Size consistency of a 2-RDM bound: one C–O σ bond and one lone pair of methanediol, far from a copy

A. Methanediol (CH₄O₂, SMILES OCO, with its heavy atoms numbered from the left). Bond lengths in Å: O1–C 1.39. We keep 4 electrons in 3 localized RHF/cc-pVDZ orbitals, and freeze the other 22. Filled in the mean field: 1 = σ(O1–C), 2 = p(O1). Empty: 3 = σ*(O1–C).

B is a copy of A, with orbitals 4, 5 and 6.

H = Σ h_pq E_pq + ½ Σ (pq|rs)(E_pq E_rs − δ_qr E_ps), where E_pq = a_p†a_q + b_p†b_q, and a and b annihilate up and down electrons. Our bounds are for this finite model, defined by these rounded integrals, with h_pq = h_qp, (pq|rs) = (qp|rs) = (rs|pq) and all others zero. All energies are in millihartree.
h11 = −3027, h22 = −2488, h33 = −1690, h44 = −3027, h55 = −2488, h66 = −1690, h12 = 12, h13 = −389, h23 = −8, h45 = 12, h46 = −389, h56 = −8
(11|11) = 838, (11|22) = 641, (11|33) = 695, (22|22) = 750, (22|33) = 542, (33|33) = 660, (44|44) = 838, (44|55) = 641, (44|66) = 695, (55|55) = 750, (55|66) = 542, (66|66) = 660
(12|12) = 58, (13|13) = 175, (23|23) = 24, (45|45) = 58, (46|46) = 175, (56|56) = 24
(11|12) = −3, (11|13) = 94, (11|23) = 3, (22|12) = −1, (22|13) = 162, (22|23) = 3, (33|12) = −2, (33|13) = 18, (33|23) = 2, (44|45) = −3, (44|46) = 94, (44|56) = 3, (55|45) = −1, (55|46) = 162, (55|56) = 3, (66|45) = −2, (66|46) = 18, (66|56) = 2
(12|13) = 2, (12|23) = 29, (13|23) = 1, (45|46) = 2, (45|56) = 29, (46|56) = 1

A and B are so far apart that they don't interact, but we treat them as one system, with one electron removed, so N = 7. Does the error of a lower bound add over the two, and how cheaply can we bound the energy E of the lowest doublet to within 0.4, using no density matrix that covers a whole molecule? The variational 2-RDM (two-electron reduced density matrix) lower bound, or bootstrap, is a semidefinite program. Its unknowns are the one- and two-body moments (expectation values), and it minimizes ⟨H⟩ under conditions that the true state meets. The moments that it finds, the minimizer, need not be those of any state. They can be taken real, and averaged over spin rotations, the changes of orbitals' signs that leave H unchanged and a common phase of A's orbitals. For an open shell, averaging over rotations makes the program smaller but the bound weaker. We start with the sum rules ⟨N⟩ = 7, ⟨E_pq N⟩ = 7⟨E_pq⟩ and ⟨S²⟩ = ¾, and with ⟨O†O⟩ ≥ 0 for every O that removes two electrons (the P condition), adds two (Q) or moves one (G). At each step we try further conditions, going on to larger ones, up to a limit, if none gains much. We shortlist them by their results, and from that list keep the cheapest that meets the target, or else the cheapest that gains at least half as much as the best.

For orbital 1, say, α1 = a1†a1, β1 = b1†b1, α1′ = 1 − α1, n1 = E11, m1 = 2 − n1, q1 = n1 − 1, S1 is its spin, and z1, s1 and d1 project on zero, single and double occupation. A configuration lists the number of electrons in each orbital. The upper bound comes from a trial state, here an equal mixture of the two degenerate lowest doublet eigenvectors, at −13529.185. Its main configurations, with their weights rounded down, are 220210 48.4%, 210220 48.4%, 111220 1.0%, 220111 1.0%, 022210 0.31%, 210022 0.31%. Numbers are computed in floating point unless they are called proved. Proved bounds are rounded outwards. Unproved energies and gains can be off by 1 in their last digit, as we round them so that they add up. Working uses the printed numbers, an expectation value given without working uses the unrounded moments, and a 0 may be a small number rounded.

The best way to share the electrons is A with 3 electrons and spin ½, at −6520.830, and B with 4 electrons and spin 0, at −7008.355, or the reverse. On each alone, P, Q and G leave gaps of 0.428 and 0.000, which add up to 0.428. H has no terms that link A and B, so equally good minimizers can differ in the moments that do, and a difference or violation there may cost no energy.

Step 1. P, Q and G give −13562.463, which leaves a gap of 33.278. We show a few of the moments, rounded, in units of 10⁻³. We mostly pick ones that differ a lot from the trial state's, or that a test below depends on.
moment | meaning | trial state | minimizer
n3 | electrons in σ*(O1–C) of A | 20 | 52
n6 | electrons in σ*(O1–C) of B | 20 | 52
s5 | p(O1) of B singly occupied | 500 | 520
m1n3 | holes in σ(O1–C) of A times electrons in σ*(O1–C) of A | 29 | 56
m1q5 | holes in σ(O1–C) of A times excess electrons in p(O1) of B | 14 | −22
q2n3 | excess electrons in p(O1) of A times electrons in σ*(O1–C) of A | 6 | −49
E31² | a pair from σ(O1–C) of A to σ*(O1–C) of A | −133 | −201
Against the trial state, the minimizer changes the terms of H that move no electrons by −23.64. Among the others, it saves most on moving a pair from σ(O1–C) of A to σ*(O1–C) of A (−11.88), then a pair from σ(O1–C) of B to σ*(O1–C) of B (−11.88).

From the trial state to the minimizer, A's mean number of electrons goes 3.5000 → 3.5000, its variance 0.2500 → 0.1183 and its squared spin 0.3750 → 0.3933. A's energy changes by −16.639, and B's by −16.639.

At each step we separately build a bound on each molecule's own energy, and may reserve a numbered test for one of them, even if other kinds of test promise more. To find the other numbered tests, we scan thousands of simple inequalities at the minimizer, and pick a few that it breaks, favouring short ones with a large estimated gain. For contrast, we sometimes add one that it meets.

(1) An orbital that is empty or doubly occupied acts as a spin ½ (Anderson's pseudospin), which adding a pair flips. W = ¼[(n1 − 1)(n5 − 1) + (E15² + E51²)] is a product of the pseudospins of σ(O1–C) of A and p(O1) of B. It is ¼ or −¾ if neither is singly occupied, and otherwise 0. So W ≤ ¼(1 − s5).
⟨¼(1 − s5) − W⟩ = ⟨¼ − ¼ q5 − ¼ s5 + ¼ m1q5 − ½ E51²⟩ = 250 − ¼(478) − ¼(520) + ¼(−22) − ½(0) = −5, which is impossible. The trial state gives 3.5. Mixing in 5/8.5 ≈ 59% of the trial state would repair it, so alone it can close at most that much of the gap.

(2) X = q2 + n3 − m1, the electrons in molecule A less 3, takes integer values, so X² ≥ X.
⟨X⟩ = ⟨q2 + n3 − m1⟩ = 478 + 52 − 30 = 500
⟨X²⟩ = ⟨1 + m1 + n3 + 2 z1 − s2 + 2 d3 − 2 m1q2 − 2 m1n3 + 2 q2n3⟩ = 1000 + 30 + 52 + 2(11) − 520 + 2(20) − 2(24) − 2(56) + 2(−49) = 366
⟨½X(X − 1)⟩ = ½(366) − ½(500) = −67, which is impossible. The trial state gives 0.

(3) Let F be the part of H on molecule A.
Diagonalizing it for each number of electrons and spin that can occur there, and rounding down to eighths, shows that F is at least: (0, 0) 0, (1, ½) −3132.125, (2, 0) −5337.75, (2, 1) −4981.75, (3, ½) −6520.875, (3, 3/2) −5584, (4, 0) −7008.375, (4, 1) −6449.5, (5, ½) −6409.375, (6, 0) −5164.
With X = n1 + n2 + n3 − 3, it follows that F ≥ L = −6520.875 − 488 X. This is a subsystem constraint.
As plain numbers, the minimizer has ⟨F⟩ = −6781.23 and ⟨X⟩ = 0.5, so ⟨F − L⟩ = −6781.23 + 6520.875 + 488(0.5) = −16.355, which is impossible. The trial state gives 0.28.

Erdahl's T1 condition is ⟨O†O + OO†⟩ ≥ 0 for any sum O of products of three annihilators. The three-body terms cancel. T2 is like T1, but for products of a creator followed by two annihilators. T2′ extends T2 by letting each of its two squares add its own single annihilators, on any of the same orbitals, to O. Braces limit O to some orbitals. Three sets in braces give the orbitals for each of O's three factors. Doublet or quartet limits O to that spin. We can ask that a few orbitals have a positive reduced density matrix, with only the electron numbers and spins that the other orbitals can complete. Its higher moments are new unknowns, shared with any other condition on those orbitals.
A condition's cost is its number of Lagrange multipliers: one for an equation or inequality, and r(r + 1)/2 for each spin block with r rows, which makes 2034 for P, Q and G. Its least eigenvalue is that of its matrix at the current minimizer, in the moments' units, with a row for each distinct product of operators. Its gain is the rise in the bound when we add it and solve again. A density matrix has a row for each allowed state. Higher moments are chosen to make the least eigenvalue as large as possible, even where kept conditions share them.
We usually include T1 or T2 on one whole molecule, drawn at random. To search for good orbitals for another condition, we estimate the gains of many choices, solve with up to three of the most promising, and list the best. Other candidates may just take the orbitals of a numbered test. In all we solve with 15 conditions, and list 9.
condition | cost | least eigenvalue | gain
(1) alone | 1 | – | 2.209
(3) alone | 1 | – | 14.370
density matrix of {1,5} | 15 | −2.6 | 2.209
(2) for every choice of orbitals | 20 | – | 30.390
T1 on {1,2,3} | 37 | −24 | 25.395
quartet T2 on {2,5}†{1,4,6}{3,4,6} | 78 | −13 | 6.690
T2′ on {1,5} | 81 | −10 | 2.209
quartet T2 on {2,4,5,6} | 300 | −13 | 5.537
T2 on {1,2,3} | 423 | −1.6 | 0.454
We keep (2) for every choice of orbitals, and the gap falls to 2.888.

Step 2. The unit is now 10⁻⁴.
moment | meaning | trial state | minimizer
d6 | σ*(O1–C) of B doubly occupied | 48 | 63
m1n6 | holes in σ(O1–C) of A times electrons in σ*(O1–C) of B | 4 | 134
n3n6 | electrons in σ*(O1–C) of A times electrons in σ*(O1–C) of B | 4 | 147
S4·S5 | spin correlation of σ(O1–C) of B and p(O1) of B | −22 | −48
E31² | a pair from σ(O1–C) of A to σ*(O1–C) of A | −1335 | −1407

A's mean number of electrons goes 3.5000 → 3.5000, its variance 0.2500 → 0.2500 and its squared spin 0.3750 → 0.3705. A's energy changes by −1.444, and B's by −1.444.

(4) W = S4·S6 − S5·S6 vanishes unless σ*(O1–C) of B has an unpaired electron. If only orbital 4 has one too, W ≥ −¾, and if only 5 has, W ≥ −¼. If both have, W is 0 in the quartet and ±½√3 in the doublets. So, rounding down, W ≥ −⅞ s6.
⟨⅞ s6 + S4·S6 − S5·S6⟩ = ⅞(85) + (−70) − 28 ≈ −23.6, which is impossible. The trial state gives 1.6.

(5) An odd number of electrons in molecule B leaves a net spin. With Y = m4 − q5 − n6 and T = S4 + S5 + S6, Y + 2Tz is odd, so its square is at least 1, and averaging over rotations gives 3Y² + 4T² ≥ 3.
⟨Y²⟩ = ⟨1 + m4 + n6 + 2 z4 − s5 + 2 d6 − 2 m4q5 − 2 m4n6 + 2 q5n6⟩ = 10000 + 210 + 212 + 2(53) − 4990 + 2(63) − 2(81) − 2(325) + 2(73) = 4998
⟨T²⟩ = ⟨¾ s4 + ¾ s5 + ¾ s6 + 2 S4·S5 + 2 S4·S6 + 2 S5·S6⟩ = ¾(104) + ¾(4990) + ¾(85) + 2(−48) + 2(−70) + 2(28) ≈ 3704
⟨3Y² + 4T² − 3⟩ = 3(4998) + 4(3704) − 30000 = −190, which is impossible. The trial state gives 0.

We solve with 15 conditions, and list 9.
condition | cost | least eigenvalue | gain
(5) alone | 1 | – | 0.192
(5) for every choice of orbitals | 20 | – | 0.468
T1 on {1,2,3} | 37 | −9.6 | 0.557
quartet T2 on {2,3}†{1,3,6}{2,3,6} | 78 | −12 | 0.428
T2′ on {4,6} | 81 | −3.8 | 0.043
(4) for every choice of orbitals | 120 | – | 0.451
T1 on {1,2,3,5} | 220 | −18 | 0.568
quartet T2 on {2,4,5,6} | 300 | −14 | 0.465
T2 on {1,2,3} | 423 | −18 | 0.576
The last addition has raised the gain of T2 on {1,2,3} from 0.454 to 0.576. We keep (5) for every choice of orbitals, and the gap falls to 2.420.

Step 3.
moment | meaning | trial state | minimizer
d3 | σ*(O1–C) of A doubly occupied | 48 | 60
S2·S3 | spin correlation of p(O1) of A and σ*(O1–C) of A | 17 | 30
S5·S6 | spin correlation of p(O1) of B and σ*(O1–C) of B | 17 | 30
E31² | a pair from σ(O1–C) of A to σ*(O1–C) of A | −1335 | −1405
E64² | a pair from σ(O1–C) of B to σ*(O1–C) of B | −1335 | −1405

A's mean number of electrons goes 3.5000 → 3.5000, its variance 0.2500 → 0.2500 and its squared spin 0.3750 → 0.3750. A's energy changes by −1.210, and B's by −1.210.

(6) W = S1·S3 − S2·S3 vanishes unless σ*(O1–C) of A has an unpaired electron. If only orbital 1 has one too, W ≥ −¾, and if only 2 has, W ≥ −¼. If both have, W is 0 in the quartet and ±½√3 in the doublets. So, rounding down, W ≥ −⅞ s3.
⟨⅞ s3 + S1·S3 − S2·S3⟩ = ⅞(91) + (−72) − 30 ≈ −22.4, which is impossible. The trial state gives 1.6.

(7) Let F be the part of H on molecule B.
Diagonalizing it for each number of electrons and spin that can occur there shows that F is at least: (0, 0) 0, (1, ½) −3132.125, (2, 0) −5337.75, (2, 1) −4981.75, (3, ½) −6520.875, (3, 3/2) −5584, (4, 0) −7008.375, (4, 1) −6449.5, (5, ½) −6409.375, (6, 0) −5164.
With X = n4 + n5 + n6 − 3 and T = S4 + S5 + S6, it follows that F ≥ L = −6631.125 − 811 X + 433 X² + 147 T².
As plain numbers, the minimizer has ⟨F⟩ = −6765.8, ⟨X⟩ = 0.5, ⟨X²⟩ = 0.5 and ⟨T²⟩ = 0.375, so ⟨F − L⟩ = −6765.8 + 6631.125 + 811(0.5) − 433(0.5) − 147(0.375) = −0.8, which is impossible. The trial state gives 0.41. So alone it can close at most 0.8/1.21 ≈ 66% of the gap.

We solve with 16 conditions, and list 9.
condition | cost | least eigenvalue | gain
(7) alone | 1 | – | 0.146
(6) alone | 1 | – | 0.308
T1 on {4,5,6} | 37 | −12 | 0.484
quartet T2 on {5,6}†{1,5,6}{4,5,6} | 78 | −7.5 | 0.282
T2′ on {4,6} | 81 | −2.4 | 0.034
(6) for every choice of orbitals | 120 | – | 0.728
T1 on {1,2,3,4} | 220 | −12 | 0.484
quartet T2 on {1,2,3,4} | 300 | −7.6 | 0.344
T2 on {1,2,3} | 423 | −21 | 0.518
We keep T1 on {4,5,6}, and the gap falls to 1.936.

Step 4. The unit is now 10⁻⁵.
moment | meaning | trial state | minimizer
q2 | excess electrons in p(O1) of A | 49996 | 34241
s5 | p(O1) of B singly occupied | 49983 | 34277
S1·S3 | spin correlation of σ(O1–C) of A and σ*(O1–C) of A | −741 | −944
S2·S3 | spin correlation of p(O1) of A and σ*(O1–C) of A | 167 | 381
E31 | an electron from σ(O1–C) of A to σ*(O1–C) of A | 8859 | 11737
Against the trial state, the minimizer changes the terms of H that move no electrons by +1.88. Among the others, it saves most on moving an electron from σ(O1–C) of A to σ*(O1–C) of A (−9.41).

A's mean number of electrons goes 3.5000 → 3.3425, its variance 0.2500 → 0.2252 and its squared spin 0.3750 → 0.4931. A's energy changes by +75.2973, and B's by −77.2337.

(8) An odd number of electrons in σ(O1–C) of A leaves a net spin. With Y = m1 − 1 and T = S1 + 2 S3, Y + 2Tz is odd, so 3Y² + 4T² ≥ 3.
⟨Y²⟩ = ⟨1 − m1 + 2 z1⟩ = 100000 − 2332 + 2(468) = 98604
⟨T²⟩ = ⟨¾ s1 + 3 s3 + 4 S1·S3⟩ = ¾(1397) + 3(1195) + 4(−944) ≈ 857
⟨3Y² + 4T² − 3⟩ = 3(98604) + 4(857) − 300000 = −760, which is impossible. The trial state gives 805. So alone it can close at most 760/1565 ≈ 49% of the gap.

(9) The spin of p(O1) of A can couple to σ*(O1–C) of A only while that holds one electron, and S2·S3 is −¾ in a singlet and ¼ in a triplet. So S2·S3 ≤ ¼ s3.
⟨¼ s3 − S2·S3⟩ = ¼(1195) − 381 ≈ −82, which is impossible. The trial state gives 97. So alone it can close at most 82/179 ≈ 46% of the gap.

We solve with 16 conditions, and list 10.
condition | cost | least eigenvalue | gain
(9) alone | 1 | – | 0.053
(8) alone | 1 | – | 0.038
density matrix of {1,3} | 15 | −11 | 0.048
(9) for every choice of orbitals | 30 | – | 0.053
T1 on {1,2,3} | 37 | −146 | 0.622
T2′ on {1,3} | 81 | −32 | 0.038
(6) for every choice of orbitals | 120 | – | 0.435
quartet T2 on {1,2,3}†{1,3,4}{2,3,4} | 171 | −97 | 0.460
quartet T2 on {1,2,3,4} | 300 | −97 | 0.460
T2 on {1,2,3} | 423 | −258 | 0.691
The last addition has raised the gain of quartet T2 on {1,2,3,4} from 0.344 to 0.460. We keep T1 on {1,2,3}, and the gap falls to 1.314.

Step 5.
moment | meaning | trial state | minimizer
d6 | σ*(O1–C) of B doubly occupied | 476 | 545
z1 | σ(O1–C) of A empty | 468 | 514
m1n6 | holes in σ(O1–C) of A times electrons in σ*(O1–C) of B | 35 | 822
n3m4 | electrons in σ*(O1–C) of A times holes in σ(O1–C) of B | 35 | 822
E31² | a pair from σ(O1–C) of A to σ*(O1–C) of A | −13346 | −14074

A's mean number of electrons goes 3.5000 → 3.5000, its variance 0.2500 → 0.2505 and its squared spin 0.3750 → 0.3746. A's energy changes by −0.657, and B's by −0.657.

(10) This tests the spins and occupations of molecule A with the T2 operators u = b1†a1a2, v = b3†a2a3 and w = b1†a1a3, writing (u,v) for ⟨u†v + vu†⟩.
(u,u) = ⟨α1β1′α2 + α1′β1α2′⟩ = ⟨½ m1 − z1 + ⅔ S1·S2⟩ = ½(2077) − 514 + ⅔(−235) ≈ 368
(v,v) = ⟨α2α3β3′ + α2′α3′β3⟩ = ⟨½ n3 − d3 + ⅔ S2·S3⟩ = ½(2115) − 545 + ⅔(178) ≈ 631
(w,w) = ⟨α1β1′α3 + α1′β1α3′⟩ = ⟨½ m1 − z1 + ⅔ S1·S3⟩ = ½(2077) − 514 + ⅔(−747) = 26.5
(u,v) = ⟨a1†b3†b1a3⟩ = ⟨−⅔ S1·S3⟩ = −⅔(−747) = 498
(u,w) = ⟨−a3†a2α1′ + a3†a2β1′⟩ = ⟨⅙ E32m1 − ⅓ E31E12⟩ = ⅙(−39) − ⅓(−172) ≈ 51
(v,w) = ⟨−a1†b3†b1a2⟩ = ⟨⅙ E32m1 − ⅓ E31E12⟩ = ⅙(−39) − ⅓(−172) ≈ 51
For O = 5u − 4v − w, (O,O) = 25(368) + 16(631) + 26.5 − 40(498) − 10(51) + 8(51) = −699.5, which is impossible. The trial state gives 154.

(11) W = 5 S4·S6 − 3 S5·S6 vanishes unless σ*(O1–C) of B has an unpaired electron. If only orbital 4 has one too, W ≥ −15/4, and if only 5 has, W ≥ −¾. If both have, W is ½ in the quartet and −4 or 3 in the doublets. So W ≥ −4 s6.
⟨4 s6 + 5 S4·S6 − 3 S5·S6⟩ = 4(1025) + 5(−747) − 3(178) = −169, which is impossible. The trial state gives 15.7.

We solve with 34 conditions, and list 12. From a long list like this one we also drop some at random, but never the best of all.
condition | cost | least eigenvalue | gain
(11) alone | 1 | – | 0.059
(10) with any coefficients | 6 | −17 | 0.047
T2 on {1,2,3}†{2}{1,3} | 99 | −20 | 0.058
(11) for every choice of orbitals | 120 | – | 0.098
(10) for every choice of orbitals | 120 | – | 0.072
density matrices of {1,3,5}, {2,4,6} and {3,4,6} | 312 | −8.9 | 0.411
T2 on {1,2,3} | 423 | −26 | 0.072
T2′ on {4,5,6}†{4,6}{4,5,6} | 510 | −41 | 0.136
T2′ on {4,5,6} | 606 | −44 | 0.158
density matrix of {1,2,4,6} | 846 | −4.7 | 0.128
T1 on {1,3,4,5,6} | 875 | −28 | 0.000
density matrices of {1,2,4,6} and {2,3,4,6} | 1692 | −5.2 | 0.137
The last addition has cut the gain of T2 on {1,2,3} from 0.691 to 0.072. We keep the density matrices of {1,3,5}, {2,4,6} and {3,4,6}, and the gap falls to 0.903.

Step 6. The unit is now 10⁻⁴.
moment | meaning | trial state | minimizer
m1 | holes in σ(O1–C) of A | 200 | 189
q5 | excess electrons in p(O1) of B | 5000 | 3846
s2 | p(O1) of A singly occupied | 4998 | 3844
m1m4 | holes in σ(O1–C) of A times holes in σ(O1–C) of B | 3 | 105
E64 | an electron from σ(O1–C) of B to σ*(O1–C) of B | 886 | 1113

A's mean number of electrons goes 3.5000 → 3.6155, its variance 0.2500 → 0.2367 and its squared spin 0.3750 → 0.2884. A's energy changes by −56.633, and B's by +55.730.

(12) The spin of σ*(O1–C) of A can't pair fully with σ(O1–C) of A and σ(O1–C) of B at once. They have spin j ≤ 1, and its product with a spin ½ is at least −(j + 1)/2. So S3·(S1 + S4) ≥ −s3.
⟨s3 + S1·S3 + S3·S4⟩ = 81 + (−57) + (−12) = 12, so it holds. The trial state gives 31.

(13) This tests the spins and occupations of σ(O1–C) of A, σ*(O1–C) of A and σ(O1–C) of B with the T2 operators u = b4†a1b3 and v = b4†b1a3.
(u,u) = ⟨α1β3β4′ + α1′β3′β4⟩ = ⟨½ m1 − ¼ m1n3 − ¼ m1m4 + ¼ n3m4 − ⅓ S1·S3 + ⅓ S1·S4 − ⅓ S3·S4⟩ = ½(189) − ¼(292) − ¼(105) + ¼(73) − ⅓(−57) + ⅓(−4) − ⅓(−12) ≈ 35
(v,v) = ⟨β1α3β4′ + β1′α3′β4⟩ = ⟨½ m1 − ¼ m1n3 − ¼ m1m4 + ¼ n3m4 − ⅓ S1·S3 − ⅓ S1·S4 + ⅓ S3·S4⟩ = ½(189) − ¼(292) − ¼(105) + ¼(73) − ⅓(−57) − ⅓(−4) + ⅓(−12) ≈ 29.8
(u,v) = ⟨−a1†b3†b1a3⟩ = ⟨⅔ S1·S3⟩ = ⅔(−57) = −38
For O = u + v, (O,O) = 35 + 29.8 + 2(−38) = −11.2, which is impossible. The trial state gives 4.8. So alone it can close at most 11.2/16 ≈ 70% of the gap.

condition | cost | least eigenvalue | gain
(13) alone | 1 | – | 0.075
density matrix of {1,3,4} | 104 | −0.69 | 0.106
T2′ on {4,5,6} | 606 | −2.5 | 0.186
density matrices of {1,3,4,6} and {1,3,5,6} | 1692 | −0.92 | 0.268
quartet T2 | 4095 | −13 | 0.098
all of T2′ | 30201 | −39 | 0.650
We keep all of T2′, and the gap falls to 0.253.

In place of our additions, the density matrices of {1,2,3} and {4,5,6} would treat each molecule exactly, cost 208 and leave 0.000. Since H conserves A's number of electrons, we could also fix it with further sum rules, and take the least of the bounds for all possible numbers. For those nearest the trial state's, P, Q and G alone then give −11747.002 for 2, −13529.669 for 3, −13529.669 for 4 and −11747.002 for 5.

Our six additions cost 30627, and meet the target. Leaving out each addition in turn would lose 0.467, 0.000, 0.000, 0.000, 0.486 and 0.650. So T1 on {4,5,6}, the costliest that the target can spare, could now be dropped, which would save 37 and leave a gap of 0.253. For comparison, P, Q and G would leave 1.314 with all of T1 at a cost of 2695, or 21.549 with all of T2′ at a cost of 30201.

For the member of the multiplet with Sz = S, which S₊ annihilates, instead of the average over rotations, P, Q and G alone would cost 5772 and leave an energy gap of 15.614.

For the conditions that we kept, the Lagrange multipliers write H as a constant plus terms with nonnegative expectation values (a sum-of-squares certificate, too long to print). Rounding them and the trial state, checking in exact arithmetic and rounding the result outwards proves −13529.439 ≤ E ≤ −13529.184.
Evaluating the certificate in the trial state shows where the remaining gap is, rounded so as to add up: 0.104 in Q, 0.099 in the density matrices of {1,3,5}, {2,4,6} and {3,4,6} and 0.050 in all of T2′. The other conditions have under 0.001 each.